Particular solutions in a notched quadrilateral

The vertices are A(0, 0), B(3, 1), C(7, 2) and D(2, 3), anticlockwise. Enclose the lowest eigenvalues of the continuum −∇² with hard walls.

Bounds are rounded outwards (lower ones down, upper ones up), and the relative error ε is rounded up.

In polar coordinates about a corner, with θ = 0 on the next side and continuous across the polygon, write [ν] = J_ν(1.97r) sin νθ. If ν is a multiple of 180°/angle, this vanishes on both adjacent sides. The sum u of the terms below solves −∇²u = 1.97²u exactly, and is fitted to be small on the walls. Every fit starts from an accurate finite-element estimate of the level.

corner | angle | terms | r, θ at (2.6, 1.8) | value there
A | 37.87° | −0.08[4.752] | 3.162, 16.3° | −0.0296
B | 184.40° | 1.03[0.976] − 0.14[1.952] − 0.03[2.928] + 0.3[3.905] + 0.35[4.881] − 0.68[5.857] − 0.41[6.833] + 1.17[7.809] | 0.8944, 102.5° | 0.6171
C | 25.35° | −0.54[7.102] | 4.405, 13.9° | −0.1795
D | 112.38° | 1.17[1.602] − 0.17[3.203] + 0.51[4.805] + 0.1[6.407] | 1.342, 60.3° | 0.5919

side | u at its midpoint, corner by corner | proved bound on its size along the side
AB | −0.0005 − 0.0070 = −0.0075 | 0.015
BC | −0.0030 + 0.0099 = 0.0069 | 0.012
CD | 0.0163 − 0.0133 = 0.0030 | 0.020
DA | −0.0751 + 0.0635 = −0.0116 | 0.020

On the disc of radius 0.85 about (2.6, 1.8), the angular mean of u is 1.000 J₀(1.97r), whose square integrates to 1.000²π×0.85²(J₀² + J₁²), with J₀ = 0.413 and J₁ = 0.576 at the rim. So ‖u‖ ≥ 1.06. Then ε = (wall maximum)√area/‖u‖ ≤ 0.020√8/1.06 ≤ 0.054, and Moler–Payne puts a level between 1.97²/(1 ± ε), in [3.68, 4.11]. It is λ₁, since finite elements prove λ₂ ≥ 6.58. Longer sums, with the wavenumber refitted, give:

terms | relative error ε | lower | upper | time
16 | 0.038 | 3.72 | 4.03 | 0.2 s
24 | 0.016 | 3.79 | 3.92 | 0.2 s
32 | 0.00082 | 3.8496 | 3.8560 | 0.4 s
40 | 6.4×10⁻⁵ | 3.85245 | 3.85296 | 0.4 s
48 | 1.3×10⁻⁵ | 3.85265 | 3.85276 | 0.4 s

With one corner left out and all 32 terms placed at the others, ε is 0.012 without B (ν = 0.976), 0.0098 without A (ν = 4.752), 0.0069 without D (ν = 1.602) and 0.0021 without C (ν = 7.102).

Higher levels are enclosed in the same way, and numbered by finite-element bounds on their neighbours.

level | the one before ≤ | the next ≥ | ε, 48 terms | enclosure
2 | 3.86 | 9.14 | 0.00015 | 6.6385 to 6.6406
3 | 6.64 | 11.5 | 8.0×10⁻⁵ | 9.2451 to 9.2467
4 | 9.25 | 12.9 | 0.00058 | 11.763 to 11.778